Certifying the spin gap of a C₁₁H₁₁ radical with one heptagon in the extended Hubbard model

The molecule is C₁₁H₁₁, with the SMILES [CH2]C(C=C)=C1C=CC=CC=C1. Its 11 carbons, numbered in that order, have one π orbital each, and the 11 bonds are 1–2–3–4, 5–6–…–11, 2–5 and 5–11. The Hamiltonian is H = −t Σ hᵢⱼ + U Σ nᵢ↑nᵢ↓ + V Σ (nᵢ − 1)(nⱼ − 1), where hᵢⱼ = Σσ (c†ᵢσ cⱼσ + h.c.) hops along a bond. Here t = 1, U = 3 and V = 0.5 on the bonds, so energies are in units of t.

For 11 π electrons in this finite lattice model, E(S) is the lowest energy with total spin S. Which spin lies lowest, and by how much?

Bounds are rounded outwards (lower ones down, upper ones up). Gaps and percentages come from the rounded numbers.

The Hückel levels are −2.204, −1.728, −1.247, −1.158, −0.597, 0.327, 0.445, 0.731, 1.476, 1.802 and 2.154, so 11 free electrons leave an open shell, with one in the orbital at 0.327. Atom by atom, the frontier orbital is (0.54, −0.18, −0.06, 0.20, −0.42, 0.16, 0.36, −0.27, −0.27, 0.36, 0.16) at 0.327. The odd ring on atoms 5, 6, 7, 8, 9, 10 and 11 puts the graph outside Lieb's theorem. The table has the first four of the six possible spins.

S | multiplets | free electrons | E(S) ≤ (Lanczos vector)
1/2 | 104,544 | −13.54 | −7.979
3/2 | 81,675 | −12.50 | −7.304
5/2 | 24,200 | −10.61 | −6.170
7/2 | 2,904 | −7.89 | −4.549

The trial states suggest Δ = E(3/2) − E(1/2) ≈ 0.675, but a positive lower bound on Δ needs a lower bound on E(3/2) above −7.979. We minimize ⟨H⟩ over moments for which ⟨A†B⟩ is a positive semidefinite matrix, and verify the dual solution in interval arithmetic. The sector enters as ⟨A†Z⟩ = 0 for Z = Σnᵢ − 11 and the total Sᶻ − S and S⁺, which annihilate a multiplet's top state. Moments are averaged over the symmetry (6↔11, 7↔10, 8↔9). Rung 0 draws A and B from 1, cᵢσ, nᵢ, nᵢ↑nᵢ↓, cᵢ↑cᵢ↓ and the spins Sᵢ, and each later rung adds a family, all together with adjoints, spin-rotated images and i ↔ j.

rung | added | moments | seconds | E(1/2) ≥ | E(3/2) ≥ | Δ ≥ | Δ ≤
0 | – | 457 and 457 | 0.6 | −13.479 | −12.354 | −4.375 | 6.175
1 | nᵢ↓cᵢ↑ on the 11 atoms | 655 and 655 | 0.9 | −9.543 | −8.820 | −0.841 | 2.239
2 | c†ᵢσ cⱼσ′ and cᵢσ cⱼσ′ on the 11 bonds | 1697 and 1697 | 11 | −8.807 | −8.058 | −0.079 | 1.503
3 | Sᶻᵢcⱼ↑ + S⁻ᵢcⱼ↓ on the 11 bonds | 2323 and 2323 | 22 | −8.475 | −7.813 | 0.166 | 1.171
4 | nᵢcⱼ↑ on the 11 bonds | 3334 and 3334 | 46 | −8.395 | −7.714 | 0.265 | 1.091

Rung 3 is the first to prove Δ > 0, and the last bracket is 122% as wide as the expected gap. For the other spins, rung 1 without the condition on S⁺ gives E(S) ≥ −7.523 for all S ≥ 5/2. So the ground state is a doublet, and these bounds put every other spin at least 0.265 higher. The differences of each rung's two lower bounds, 0.723, 0.749, 0.662 and 0.681 from rung 1 on, are only estimates. At rung 2, a rotation-invariant mixture with only ⟨S²⟩ ≥ 15/4 has 747 moments and gives E(3/2) ≥ −8.774, a loss of 0.716. Keeping Sᶻ = 3/2 but dropping the condition on S⁺ gives −8.059, a loss of 0.001.

Some uncertified moments at rung 4, beside the symmetry-averaged trial states', are:

moment | S = 1/2, optimum | S = 1/2, trial | S = 3/2, optimum | S = 3/2, trial
⟨Sᶻ₁⟩ | 0.113 | 0.192 | 0.382 | 0.431
⟨Sᶻ₂⟩ | −0.008 | −0.064 | 0.066 | 0.121
⟨Sᶻ₃⟩ | 0.009 | 0.026 | 0.066 | −0.007
⟨Sᶻ₄⟩ | 0.012 | −0.039 | 0.279 | 0.252
⟨Sᶻ₅⟩ | 0.052 | 0.182 | 0.062 | −0.043
⟨Sᶻ₆⟩ | 0.060 | −0.057 | 0.142 | 0.248
⟨Sᶻ₇⟩ | 0.048 | 0.128 | 0.069 | −0.018
⟨Sᶻ₈⟩ | 0.054 | 0.029 | 0.111 | 0.143
⟨h₁₂⟩ | 1.295 | 1.326 | 0.753 | 0.574
⟨h₂₃⟩ | 0.800 | 0.713 | 1.130 | 1.085
⟨h₂₅⟩ | 0.843 | 0.869 | 0.900 | 0.989
⟨h₃₄⟩ | 1.516 | 1.580 | 1.005 | 1.188
⟨h₅₆⟩ | 0.998 | 0.889 | 0.959 | 0.939
⟨h₆₇⟩ | 1.175 | 1.367 | 1.081 | 0.940
⟨h₇₈⟩ | 1.081 | 0.787 | 1.121 | 1.349
⟨h₈₉⟩ | 1.149 | 1.434 | 1.012 | 0.712
electrons per orbital at −0.597 | 1.722 | 1.763 | 1.158 | 1.095
electrons per orbital at 0.327 | 0.694 | 0.962 | 0.855 | 0.753
electrons per orbital at 0.445 | 0.537 | 0.212 | 0.713 | 0.976
electrons per orbital at 0.731 | 0.228 | 0.244 | 0.553 | 0.409
electrons per orbital at 1.476 | 0.092 | 0.110 | 0.122 | 0.144

For other values of V the first rungs give these lower bounds on Δ.

V | E(1/2) ≤ | E(3/2) ≤ | difference | rung 1 | rung 2 | rung 3
0 | −7.339 | −6.735 | 0.604 | −0.257 | −0.131 | 0.190
0.375 | −7.808 | −7.153 | 0.655 | −0.681 | −0.093 | 0.172
0.75 | −8.346 | −7.626 | 0.720 | −1.191 | −0.049 | 0.152
1.5 | −9.758 | −8.831 | 0.927 | −2.525 | −0.001 | 0.061
3 | −17.213 | −14.376 | 2.837 | −4.291 | 0.737 | 0.737